# A lower bound from local energies: 7 electrons in 6 orbitals of the radical anion of crotonaldehyde

C₄H₆O⁻, the radical anion of crotonaldehyde (SMILES C/C=C/C=O, with its heavy atoms numbered from the left). Bond lengths in Å: C2–C3, C3–C4 1.39; C4–O 1.27; C4–H11 1.12. We keep 7 electrons in 6 atom-centred combinations of ROHF/6-31G orbitals of the doublet, and freeze the other 32. They are 1 = sp(C4→H11), 2 = s(H11), 3 = p(C4), 4 = p(O), 5 = p(C2), 6 = p(C3). Only the Coulomb integrals (pp|qq) and the larger exchange integrals (pq|pq) are kept, and the mean field of the others is included in h. Off-diagonal elements of h that are smaller than 30 millihartree are dropped.

H = Σ h_pq E_pq + ½ Σ (pq|rs) (E_pq E_rs − δ_qr E_ps), where E_pq = a†_p↑ a_q↑ + a†_p↓ a_q↓. It is defined by these rounded integrals, in units of 5 millihartree, with h_pq = h_qp and (pq|rs) = (qp|rs) = (rs|pq). Any others are zero.
h11 = −489, h22 = −382, h33 = −456, h44 = −412, h55 = −286, h66 = −361, h12 = −82, h34 = −31, h36 = −29, h56 = −27
(11|11) = 163, (11|22) = 97, (11|33) = 123, (11|44) = 69, (11|55) = 40, (11|66) = 62, (22|22) = 156, (22|33) = 74, (22|44) = 49, (22|55) = 37, (22|66) = 45, (33|33) = 123, (33|44) = 70, (33|55) = 40, (33|66) = 65, (44|44) = 155, (44|55) = 28, (44|66) = 42, (55|55) = 110, (55|66) = 62, (66|66) = 121
(13|13) = 14

Proved bounds are rounded outwards, and the gaps between them come from the printed numbers. Means, estimates and other approximate numbers below are rounded one at a time, so a list of them can miss its exact total in the last digit, and one that shows as zero may just be small. The bounds and gains that are used to compare choices come from unrounded coefficients, so a proof with rounded ones can differ from them. Choices that are combined are tuned again together, so their gains do not simply add.

The aim is to bound the lowest energy E with four up and three down electrons from below, using only a guess at the sizes of the ground state's amplitudes.

## A trial state

For an upper bound use a Gutzwiller state ψ. Start from the determinant with these molecular orbitals, given as unnormalized combinations of orbitals 1 to 6:
two electrons in each of (20, 19, 0, 0, 0, 0), (0, 0, 2, 5, −1, 0) and (0, 0, 8, 1, 20, 16)
one up electron in (0, 0, 5, −3, −5, 4)
Expand it in occupations of the original orbitals, and multiply each term by g_p for every doubly occupied p, with g = (0.85, 0.85, 0.8, 0.55, 0.5, 0.8).
Let z1 be the number of electrons in orbital 1 minus one, m1 its up electrons minus its down electrons, and so on. Summing exactly over the determinants of ψ gives, after rounding,
⟨z⟩ ≈ (0.04, −0.04, −0.03, 0.63, 0.26, 0.14)
⟨z²⟩ ≈ (0.42, 0.42, 0.40, 0.64, 0.33, 0.42)
The off-diagonal elements of h contribute −266.788 to its energy and the rest of H −1433.192, both rounded up, so E ≤ −1699.98.

## One square for each pair of determinants

Choose any positive number u_I for each determinant I. If H connects I and J by the element t, take the vector v = u_J |I⟩ ± u_I |J⟩, with the sign of t. The nonnegative operator |t| v v†/(u_I u_J) has that same element, and has |t| u_J/u_I and |t| u_I/u_J on its diagonal. Subtracting one of these for every such pair leaves a diagonal operator, with the values
e_I = H_II − Σ_J |H_IJ| u_J/u_I, summed over J ≠ I.
So E is at least the lowest of these local energies, which is Barta's inequality. The off-diagonal elements of H are the h_pq, for an electron that moves between p and q, and the exchange integrals (pq|pq), for two opposite spins that change places or a pair that moves. Measure the local energies from −1496, the lowest H_II, and write a determinant by what each orbital holds.

Taking every u = 1 gives Gershgorin's bound.

The lowest local energies are those of these determinants, and of any with the same sum:
|↑↓↑2↑↓⟩: 0 − 2·82 − 2·29 − 2·27 − 31 = −307
|↓↑↑2↑↓⟩: 14 − 2·82 − 2·29 − 2·27 − 31 − 14 = −307
|↑↓↓↑2↑⟩: 44 − 2·82 − 2·31 − 2·29 − 27 − 14 = −281
So E ≥ −1496 − 307 = −1803. The mean local energy, weighted by u², is about −72.28.
That mean is the energy of u itself when the signs are ignored, so no choice of u can give a bound above it.

## Improving the guess

Raising u for a determinant raises its own local energy and lowers its neighbours'. So u should grow where the local energy is lowest. Take u to be a product of factors g^f, like a Jastrow factor, where each f is a simple function of the occupations. These are the families to try:
- each orbital's charge: z1, z2, z3, z4, z5, z6
- Gutzwiller factors: z1², z2², z3², z4², z5², z6²
- each orbital's spin: m1, m2, m3, m4, m5, m6
- spins across the strong hops: m1 m2, m3 m4, m3 m6, m5 m6
- charges across the strong hops: z1 z2, z3 z4, z3 z6, z5 z6
- both ends of a strong hop charged: z1² z2², z3² z4², z3² z6², z5² z6²
- other pairs of charges: z1 z3, z1 z4, z1 z6, z2 z3, z2 z4, z2 z6
- other coupled spins: m1 m3
A family is promising if it accounts for much of the variation in the local energy. So each round shows the share of its variance, weighted by u², that a least-squares fit gains from the family. But the bound depends only on the lowest local energies, so a family helps only if it tells those determinants from their neighbours. The last column is the lowest local energy with that family added, when all the g are tuned to make it highest (computed, not proved). We take the best by that column, for up to four rounds. After each choice we tune the g with a preference for values near 1, round them, and then adjust them in steps of 0.01 to raise the bound. That preference, as well as the rounding, can leave the bound below the value in the table.

## Round 1

| family | share of the variance | lowest local energy |
| --- | --- | --- |
| each orbital's charge | 29% | −292.3 |
| Gutzwiller factors | 20% | −266.0 |
| each orbital's spin | 1% | −289.8 |
| spins across the strong hops | 24% | −262.6 |
| charges across the strong hops | 33% | −268.8 |
| both ends of a strong hop charged | 9% | −265.1 |
| other pairs of charges | 15% | −307.0 |
| other coupled spins | 0% | −307.0 |

Take spins across the strong hops. Tuning, rounding and adjusting the g gives
u = 0.93^(m1 m2) · 1.17^(m3 m4) · 0.84^(m3 m6) · 0.89^(m5 m6)

The lowest local energies are those of these determinants, and of any with the same sum, where the ratios are shown rounded:
|↓↑↓↑2↑⟩: 30 − 164·0.9300 − 120·0.9828 − 27·0.8400 ≈ −263.14
|↑↓↓↑↑2⟩: 49 − 164·0.930 − 62·1.170 − 29·1.315 − 27·1.190 − 14·1.184 ≈ −262.90
|2002↑2⟩: 77 − 164·1.075 − 62·0.855 − 41·1.000 − 29·1.338 − 29·1.060 ≈ −262.85
So E ≥ −1496 − 263.14 = −1759.14. The mean local energy, weighted by u², is about −76.97.

## Round 2

| family | share of the variance | lowest local energy |
| --- | --- | --- |
| each orbital's charge | 28% | −248.5 |
| Gutzwiller factors | 11% | −247.8 |
| each orbital's spin | 0% | −256.0 |
| charges across the strong hops | 38% | −237.9 |
| both ends of a strong hop charged | 5% | −249.5 |
| other pairs of charges | 13% | −248.5 |
| other coupled spins | 0% | −262.2 |

Take charges across the strong hops. Tuning, rounding and adjusting the g gives
u = 0.53^(m1 m2) · 0.76^(m3 m4) · 0.78^(m3 m6) · 0.73^(m5 m6) · 0.63^(z1 z2) · 0.67^(z3 z4) · 0.88^(z3 z6) · 0.85^(z5 z6)

The lowest local energies are those of these determinants, and of any with the same sum, where the ratios are shown rounded:
|↑↓↑2↑↓⟩: 0 − 164·0.8413 − 54·0.6699 − 29·0.9657 − 31·0.7800 − 29·0.4335 ≈ −238.90
|↓↑↓↑↑2⟩: 35 − 164·0.84127 − 31·1.28901 − 27·1.28205 − 31·0.99821 − 29·1.04110 ≈ −238.68
|20↑↓2↑⟩: 81 − 164·1.18868 − 62·1.45427 − 27·1.28205 ≈ −238.72
So E ≥ −1496 − 238.91 = −1734.91. The mean local energy, weighted by u², is about −136.85.

## Round 3

| family | share of the variance | lowest local energy |
| --- | --- | --- |
| each orbital's charge | 20% | −233.9 |
| Gutzwiller factors | 12% | −232.8 |
| each orbital's spin | 0% | −236.9 |
| both ends of a strong hop charged | 8% | −235.1 |
| other pairs of charges | 11% | −231.4 |
| other coupled spins | 0% | −234.7 |

Take other pairs of charges. Tuning, rounding and adjusting the g gives
u = 0.74^(m1 m2) · 0.79^(m3 m4) · 0.78^(m3 m6) · 0.73^(m5 m6) · 0.9^(z1 z2) · 0.8^(z3 z4) · 0.87^(z3 z6) · 0.89^(z5 z6) · 1.17^(z1 z3) · 1.23^(z1 z4) · 1.21^(z1 z6) · 1.29^(z2 z3) · 1.22^(z2 z4) · 1.24^(z2 z6)

The lowest local energies are those of these determinants, and of any with the same sum, where the ratios are shown rounded:
|↑↓↑2↑↓⟩: 0 − 82·0.8290 − 82·0.8155 − 54·0.6398 − 31·0.7800 − 29·0.8181 − 29·0.5236 ≈ −232.49
|2002↑2⟩: 77 − 164·1.12124 − 62·0.79256 − 29·1.13612 − 27·0.89157 − 29·0.60544 − 14·0.10645 ≈ −232.09
|20↓↑↑2⟩: 100 − 164·1.24637 − 31·1.26173 − 27·1.31384 − 29·1.00586 − 31·0.77287 ≈ −232.12
So E ≥ −1496 − 232.49 = −1728.49. The mean local energy, weighted by u², is about −113.65.

## Round 4

| family | share of the variance | lowest local energy |
| --- | --- | --- |
| each orbital's charge | 12% | −224.4 |
| Gutzwiller factors | 18% | −223.0 |
| each orbital's spin | 1% | −230.1 |
| both ends of a strong hop charged | 11% | −226.9 |
| other coupled spins | 0% | −228.6 |

Take Gutzwiller factors. Tuning, rounding and adjusting the g gives
u = 0.83^(m1 m2) · 0.64^(m3 m4) · 0.85^(m3 m6) · 0.69^(m5 m6) · 0.68^(z1 z2) · 0.64^(z3 z4) · 0.83^(z3 z6) · 0.58^(z5 z6) · 1.29^(z1 z3) · 1.09^(z1 z4) · 1.11^(z1 z6) · 1.39^(z2 z3) · 1.04^(z2 z4) · 1.13^(z2 z6) · 0.83^(z1²) · 0.83^(z2²) · 0.85^(z3²) · 1.19^(z4²) · 0.77^(z5²) · 0.83^(z6²)

The lowest local energies are those of these determinants, and of any with the same sum, where the ratios are shown rounded:
|↓↑↓2↑↑⟩: 0 − 82·0.8813 − 82·0.8023 − 29·1.6361 − 29·0.6701 − 31·0.6071 ≈ −223.76
|↑↓02↑2⟩: 41 − 82·0.93280 − 82·0.75799 − 62·0.82056 − 29·1.28379 − 27·0.77000 − 29·0.61121 ≈ −224.26
|20022↑⟩: 69 − 164·1.053 − 27·1.276 − 31·1.030 − 29·1.018 − 31·0.744 − 14·0.083 ≈ −223.82
So E ≥ −1496 − 224.27 = −1720.27. The mean local energy, weighted by u², is about −116.97.

## Where the slack is

The bound is about 20.29 below the upper bound. In ψ the squares account for 7.22 of that, and local energies above the lowest for 13.07. A perfect u would give about −1701.62 (computed, not proved), which is the lowest energy if every off-diagonal element of H is made negative. That is E itself, to these digits, so the fermions' signs cost nothing here.

## Result

So −1720.27 ≤ E ≤ −1699.98 is proved for this Hamiltonian. The window is 20.29 wide (about 101 millihartree). Diagonalizing in floating point gives E ≈ −1701.62, which isn't part of the proof.